A spin-3 Bose gas with collision energies 0, 1, 3, 2: bounds for all particle numbers

N bosons of spin f = 3 share one spatial mode, so each has 7 states. With n_F the number of pairs of total spin F = 0, 2, 4, 6,
H = n₂ + 3 n₄ + 2 n₆.
Bound the ground-state energy E_N for every N, and the energy per pair e = lim 2E_N/N².

Bounds are rounded outwards (lower ones down, upper ones up). Gaps and percentages come from the printed numbers.

The energy per pair is linear in the fractions x_F of pairs with each F, and any condensate bounds it from above. In one Zeeman state the x_F are squared Clebsch–Gordan coefficients, and the energies are about 2 for |3⟩, 2.455 for |2⟩, 1.974 for |1⟩ and 1.758 for |0⟩. The lowest has x = (1/7, 4/21, 18/77, 100/231). Among all superpositions of two Zeeman states, the following have the two lowest interior minima. The state √p |3⟩ + √(1 − p) |−3⟩ has 2 p² + 2 (1 − p)² + (439/231) p(1 − p), which is 1363/924 ≤ 1.476 at p = 1/2. The state √p |1⟩ + √(1 − p) |−1⟩ has (152/77) p² + (152/77) (1 − p)² + (27/11) p(1 − p), which is 493/308 ≤ 1.601 at p = 1/2. A search over all 7 amplitudes finds nothing below the best of these, so e ≤ 1.476, with x ≈ (0.143, 0.298, 0.058, 0.501).

For k = 1, …, 6, the rank-k multipole's square, N + 2 Σ R_k(F) n_F with the 6j symbol R_k(F) = 7{3 3 F; 3 3 k}, isn't negative. So G_k = Σ R_k(F) x_F ≥ −1/(N − 1), which tends to 0. Minimizing over the x_F under such conditions bounds e from below. Start from e ≥ 0 at x₀ = 1, and each time impose the violated one that gains most.
1. G₁ = (−12 x₀ − 9 x₂ − 2 x₄ + 9 x₆)/12 is −1 there. Imposing G₁ ≥ 0 gives e ≥ 1.142, at x₀ = 3/7 and x₆ = 4/7. In its place, G₃ (which was −1.0) would give 0.857 and G₅ (which was −1.0) would give 0.705.
2. G₃ = (−6 x₀ + x₂ + x₄ + x₆)/6 is −1/3 there. Imposing G₃ ≥ 0 gives e ≥ 1.380, at x₀ = 1/7, x₂ = 1/3 and x₆ = 11/21. In its place, G₅ (which was −0.42) would give 1.380.
All 6 now hold. As Σ x_F = 1,
x₂ + 3 x₄ + 2 x₆ = 29/21 + (2/3) G₁ + (5/7) G₃ + (29/18) x₄,
so for every N, (29/21) N(N − 1) − (29/21) N ≤ 2E_N ≤ (1363/924) N(N − 1).

Unrounded, the best condensate has G₁ = 0, G₂ ≈ 0.42, G₃ = 0, G₄ ≈ 0.045, G₅ = 0, G₆ ≈ 0.27. With its energy rounded up to 1.476, the excess of 0.096 over 1.38 comes from the certificate's terms (multiplier times value in the unrounded state), led by (29/18)·0.0584 for x₄ (98%). The other 2% is rounding.

Any q of the bosons have at least the q-particle ground energy, so that energy per pair also bounds e. It can be taken for the plain H, or after subtracting the best multiples of the G_k.
q | levels | e ≥, plain | e ≥, with G_k | gap | time
2 | 4 | 0.000 | 1.380 | 16% | <1 ms
3 | 8 | 0.993 | 1.406 | 12% | 60 ms
4 | 18 | 0.993 | 1.417 | 9.9% | 0.1 s
6 | 58 | 1.191 | 1.432 | 7.4% | 0.2 s
8 | 151 | 1.273 | 1.445 | 5.2% | 0.3 s
12 | 676 | 1.348 | 1.454 | 3.7% | 1 s
Gaps are shares of 29/14 − 1.476, the gain over the mean pair energy. So 1.454 ≤ e ≤ 1.476, with the lower bound from the row q = 12, whose own certificate isn't printed. With the energy capped at that upper bound, the linear program proves that the optimal condensate has 0.117 ≤ x₀ and a spin per boson, √(12 G₁), of at most 1.18.

At finite N, the bounds on E_N are:
N | ≥ (same certificate) | ≥ (linear program at this N) | ≤ (diagonalization) | ≤ (condensate)
8 | 33.1 | 33.1 | 35.7 | 41.4
9 | 43.5 | 43.5 | 47.5 | 53.2
12 | 82.8 | 82.8 | 89.0 | 97.4
16 | 154.6 | 154.6 | 165.9 | 177.1
24 | 364.5 | 364.5 | 390.5 | 407.2